Ground-state bootstrap of a circuit of five Josephson junctions on three islands

Superconducting islands 1, 2 and 3 and the ground, 0, are joined by the junctions 1–0, 1–2, 1–3, 2–0 (area 2) and 2–3 (flux phase π). A junction of the default area, 1, has capacitance C and Josephson energy 10, in units of e²/2C. H = 4nᵀc⁻¹n + V, where c is the capacitance matrix in units of C, nⱼ = −i ∂/∂φⱼ counts Cooper pairs, with no cut-off, and
  V = −10 cos φ₁ − 20 cos φ₂ − 10 cos(φ₁ − φ₃) − 10 cos(φ₁ − φ₂) + 10 cos(φ₂ − φ₃).
Bound the ground energy E₀ on both sides.

Bounds, including derived ones, are rounded outwards (lower ones down, upper ones up). Gaps and growth factors come from the printed numbers.

Here c = [3, −1, −1; −1, 4, −1; −1, −1, 2], so the charging energy is (28n₁² + 24n₁n₂ + 40n₁n₃ + 20n₂² + 32n₂n₃ + 44n₃²)/13. The ground state is invariant under (φ₁, φ₂, φ₃) → (−φ₁, −φ₂, −φ₃). For an angle θ, write i[H, θ] = 2κm with [θ, m] = i, and V′ = i[m, V]. The stationarity of m sin tθ is the recursion 2κt⟨m cos tθ m⟩ = ⟨V′ sin tθ⟩ − ½κt³⟨cos tθ⟩. For instance, at t = 1:
  θ = φ₁: κ = 28/13, m = (7n₁ + 3n₂ + 5n₃)/7, V′ = (70 sin φ₁ + 60 sin φ₂ + 20 sin(φ₁ − φ₃) + 40 sin(φ₁ − φ₂) + 20 sin(φ₂ − φ₃))/7
    ⟨m cos θ m⟩ = (455 − 98⟨cos φ₁⟩ + 260⟨cos φ₂⟩ + 130⟨cos φ₃⟩ − 455⟨cos 2φ₁⟩ − 390⟨cos(φ₁ + φ₂)⟩ + 390⟨cos(φ₁ − φ₂)⟩ − 130⟨cos(2φ₁ − φ₃)⟩ − 260⟨cos(2φ₁ − φ₂)⟩ − 130⟨cos(φ₁ + φ₂ − φ₃)⟩ + 130⟨cos(φ₁ − φ₂ + φ₃)⟩)/392
  θ = φ₁ − φ₃: κ = 32/13, m = 0.25n₁ − 0.125n₂ − 0.75n₃, V′ = 2.5 sin φ₁ − 2.5 sin φ₂ + 10 sin(φ₁ − φ₃) + 3.75 sin(φ₁ − φ₂) − 6.25 sin(φ₂ − φ₃)
    ⟨m cos θ m⟩ = (520 + 130⟨cos φ₃⟩ − 128⟨cos(φ₁ − φ₃)⟩ − 325⟨cos(φ₁ − φ₂)⟩ + 195⟨cos(φ₂ − φ₃)⟩ − 130⟨cos(2φ₁ − φ₃)⟩ + 130⟨cos(φ₁ + φ₂ − φ₃)⟩ − 130⟨cos(φ₁ − φ₂ − φ₃)⟩ − 520⟨cos(2φ₁ − 2φ₃)⟩ − 195⟨cos(2φ₁ − φ₂ − φ₃)⟩ + 325⟨cos(φ₁ + φ₂ − 2φ₃)⟩)/512

For a real periodic F, H is the local energy ε = (H exp F)/exp F plus a positive form in the operators ∂ⱼ − ∂ⱼF. Take
  F = 1.1 cos φ₁ + 2.2 cos φ₂ + 1.1 cos(φ₁ − φ₃) + 1.3 cos(φ₁ − φ₂) − 1.1 cos(φ₂ − φ₃)
  ∂₁F = −1.1 sin φ₁ − 1.1 sin(φ₁ − φ₃) − 1.3 sin(φ₁ − φ₂)
  ∂₂F = −2.2 sin φ₂ + 1.3 sin(φ₁ − φ₂) + 1.1 sin(φ₂ − φ₃)
  ∂₃F = 1.1 sin(φ₁ − φ₃) − 1.1 sin(φ₂ − φ₃)
  ε = (−6217 − 6104 cos φ₁ − 11944 cos φ₂ + 847 cos 2φ₁ + 1452 cos(φ₁ + φ₂) − 3882 cos(φ₁ − φ₃) − 5182 cos(φ₁ − φ₂) + 2420 cos 2φ₂ + 3882 cos(φ₂ − φ₃) + 484 cos(2φ₁ − φ₃) + 1144 cos(2φ₁ − φ₂) − 484 cos(φ₁ − φ₂ + φ₃) + 484 cos(φ₁ − φ₂ − φ₃) + 1144 cos(φ₁ − 2φ₂) − 484 cos(2φ₂ − φ₃) + 968 cos(2φ₁ − 2φ₃) + 858 cos(2φ₁ − φ₂ − φ₃) + 1014 cos(2φ₁ − 2φ₂) − 1210 cos(φ₁ + φ₂ − 2φ₃) − 858 cos(φ₁ − 2φ₂ + φ₃) + 968 cos(2φ₂ − 2φ₃))/650
A sum of squares proves ε ≥ −34.6, so E₀ ≥ −34.6.

At level L, an operator O combines products of up to L of V's exponentials, and of up to L − 1 with one nⱼ. Every state has ⟨O†O⟩ ≥ 0, and the ground state is stationary and has ⟨O†[H, O]⟩ ≥ 0 too. The least and greatest ⟨H⟩ that they allow bound E₀, by exactly checked semidefinite duals. The gap is from the lower bound to the best trial energy, relative to the zero-point energy, E₀ − min V ≈ 9.67.

L | operators | lower, from ⟨O†O⟩ alone | lower | upper | gap | seconds
1 | 14 | −34.72 | −34.24 | none | 0.096 | 0.1
2 | 78 | −33.369 | −33.3149 | −31.73 | 7.2×10⁻⁴ | 15

Trial states give E₀ ≤ −31.18 (a product state) and E₀ ≤ −33.3079 (all |nⱼ| ≤ 9). The bootstrap's upper bound can't pass about −32.94, the ground energy with n shifted by (0.5, 0.5, 0.5), whose commutators are the same. With constraints left out at level 2:

restriction | lower | distance from the best trial energy grows by
no new operator uses φ₁ | −33.321 | ×1.9
no new operator uses φ₁ − φ₂ | −33.322 | ×2.0
no new operator uses φ₂ − φ₃ | −33.381 | ×10

The constraints bound other means too. The last two columns are uncertified.

mean of | certified at level 2, with ⟨H⟩ ≤ the trial energy | an optimum of ⟨O†O⟩ ≥ 0 at level 1 | product state
cos φ₁ | [0.8249, 0.8292] | 0.81 | 0.85
cos(φ₁ − φ₂) | [0.7811, 0.7895] | 0.75 | 0.75
cos(φ₁ − φ₃) | [0.132, 0.211] | 0.25 | 0.049
cos φ₂ | [0.9003, 0.9015] | 0.90 | 0.91

O = 0.5 sin φ₁ − 0.4 sin φ₂ − sin(φ₁ − φ₃) + 0.3 sin(φ₁ − φ₂) − sin(φ₂ − φ₃) has zero mean, ⟨O[H, O]⟩ ≤ 3.472 and ⟨O²⟩ ≥ 3.145, so E₁ − E₀ ≤ 1.104 (diagonalization gives 0.965). With a flux phase of 0 on junction 2–3 instead, level 2 and a trial state put E₀ in [−46.9858, −46.9839], lower by at least 13.6. The harmonic approximation min V + ½Σω, with min V ≈ −42.976 and ω ≈ 4.86, 7.68, 8.77, gives −32.321, which is provably too high.